Delsarte–Yudin bounds for 38 particles on a circle with the attractive–repulsive power law r³ − 5r

N = 38 classical particles lie on the unit circle in ℝ², and r is the chord between two. The energy E sums r³ − 5r over all 703 pairs, and E₀ is its minimum. Particles may coincide.

Bounds, including those on the energy's second difference in N, are rounded outwards (lower ones down, upper ones up). Gaps and the slack on the trial come from the printed bounds.

Write r³ − 5r as f(t), with t = x·y = 1 − r²/2. For a pair at the angle θ put P_k(t) = cos kθ. By the addition theorem, each structure factor S_k = 1 + (1/19) Σ_pairs P_k(t) is a sum of squares. For h = Σ c_k P_k,
E = 722 c₀ − 19 h(1) + Σ_pairs (f − h) + 19 Σ_(k≥1) c_k S_k,
so E₀ ≥ 722 c₀ − 19 h(1) if h ≤ f and c₁, c₂, … ≥ 0. Numerically f = −2.97 + 0.170 P₁ + 1.43 P₂ + 0.428 P₃ + 0.220 P₄ + 0.135 P₅ + 0.0922 P₆ + 0.0670 P₇ + 0.0509 P₈ + … No coefficient with 1 ≤ k ≤ 20 is below −10⁻⁵.

Linear programs find h, and interval arithmetic proves h ≤ f. The dual optimum (uncertified) gives a particle w partners at each contact point t, and its first negative S_k shows the least degree worth trying next.
degree | t (w) with w ≥ 0.01 | f(t) | lower bound | next S_k ≤ −0.002 (k ≤ 38) | seconds
1 | 0.167 (37) | −4.303 | −3026 | S₂ = −34 | 0.02
2 | −1 (2.6), 0.669 (34.4) | −2, −3.53 | −2406 | S₃ = −29 | 0.06
3 | −0.606 (13.6), 0.745 (23.4) | −3.204, −3.207 | −2253 | S₄ = −34 | 0.07
4 | −1 (7.6), −0.317 (15.1), 0.788 (14.4) | −2, −3.84, −2.98 | −2200.3 | S₅ = −36 | 0.1
5 | −0.867 (12.6), −0.01 (12.5), 0.847 (11.9) | −2.446, −4.235, −2.597 | −2178.8 | S₆ = −36 | 0.07
7 | −0.925 (9.5), −0.388 (9.4), 0.371 (9.4), 0.909 (8.7) | −2.256, −3.705, −4.197, −2.055 | −2159.5 | S₈ = −36 | 0.1
9 | −0.951 (7.6), −0.591 (7.6), −0.007 (7.5), 0.577 (7.5), 0.938 (6.8) | −2.169, −3.243, −4.238, −3.821, −1.717 | −2151.46 | S₁₀ = −35 | 0.2
12 | −1 (2.9), …, −0.126 (5.8), 0.346 (5.8), 0.738 (5.7), 0.96 (5.1) | −2, …, −4.124, −4.222, −3.24, −1.392 | −2146.39 | S₁₃ = −35 | 0.2
38 | −1 (1), …, 0.789 (2), 0.879 (2), 0.946 (2), 0.986 (2) | −2, …, −2.974, −2.341, −1.608, −0.832 | −2142.364495 | – | 0.4

The best of 300 descents has, numerically, the same distances around every particle, with t from −1 to 0.986. Its S_k start 0, 0, 0, 0, 0, 0, 0, 0. Its verified energy gives −2142.364495 ≤ E₀ ≤ −2142.364493. Random positions average −2088.54, so the correlation energy (the amount that the upper bound saves) is 53.82. Relative to the correlation energy, the gap is 1600% at degree 1, 490% at 2, 206% at 3, 108% at 4, 68% at 5, 32% at 7, 17% at 9, 7.5% at 12 and under 0.0001% at 38.

A short certificate is exactly
h = −2.9987 + 0.121 P₁ + 1.387 P₂ + 0.388 P₃ + 0.182 P₄ + 0.1 P₅ + 0.058 P₆ + 0.034 P₇ + 0.019 P₈ + 0.008 P₉,
with h ≤ f proved on 23 subintervals. It has h(1) = −0.7017 against f(1) = 0, so E₀ ≥ −2151.73. Its slack on the trial is 9.37. From unrounded values, the S_k supply under 0.1% of that. The table shares out the rest, assigning the trial's pairs to the nearest local minimum of f − h.
t | P₁, P₂, P₃, P₄, P₅, P₆, P₇, P₈, P₉ | f | h | pairs | share of slack
−0.951 | −0.951, 0.809, −0.587, 0.308, 0.001, −0.31, 0.589, −0.81, 0.952 | −2.1689 | −2.1694 | 171 | 4.2%
−0.609 | −0.609, −0.258, 0.924, −0.867, 0.132, 0.706, −0.992, 0.502, 0.38 | −3.1967 | −3.1970 | 114 | 2.9%
−0.005 | −0.005, −1, 0.015, 1, −0.025, −1, 0.035, 0.999, −0.045 | −4.2391 | −4.2391 | 152 | 6.9%
0.576 | 0.576, −0.336, −0.964, −0.774, 0.072, 0.857, 0.915, 0.197, −0.688 | −3.8234 | −3.8240 | 114 | 7.2%
0.938 | 0.938, 0.76, 0.487, 0.154, −0.198, −0.525, −0.788, −0.952, −0.999 | −1.7170 | −1.7175 | 152 | 78.8%

The same h gives E₀ ≥ −1.49935N² + 0.35085N for every N.
N | lower | upper
36 | −1930.53 | −1922.51
37 | −2039.63 | −2030.95
38 | −2151.73 | −2142.364493
39 | −2266.9 | −2256.7
40 | −2385.0 | −2374.0
With the best bounds for 38, this puts E₀(39) − 2E₀(38) + E₀(37) between −22 and −2.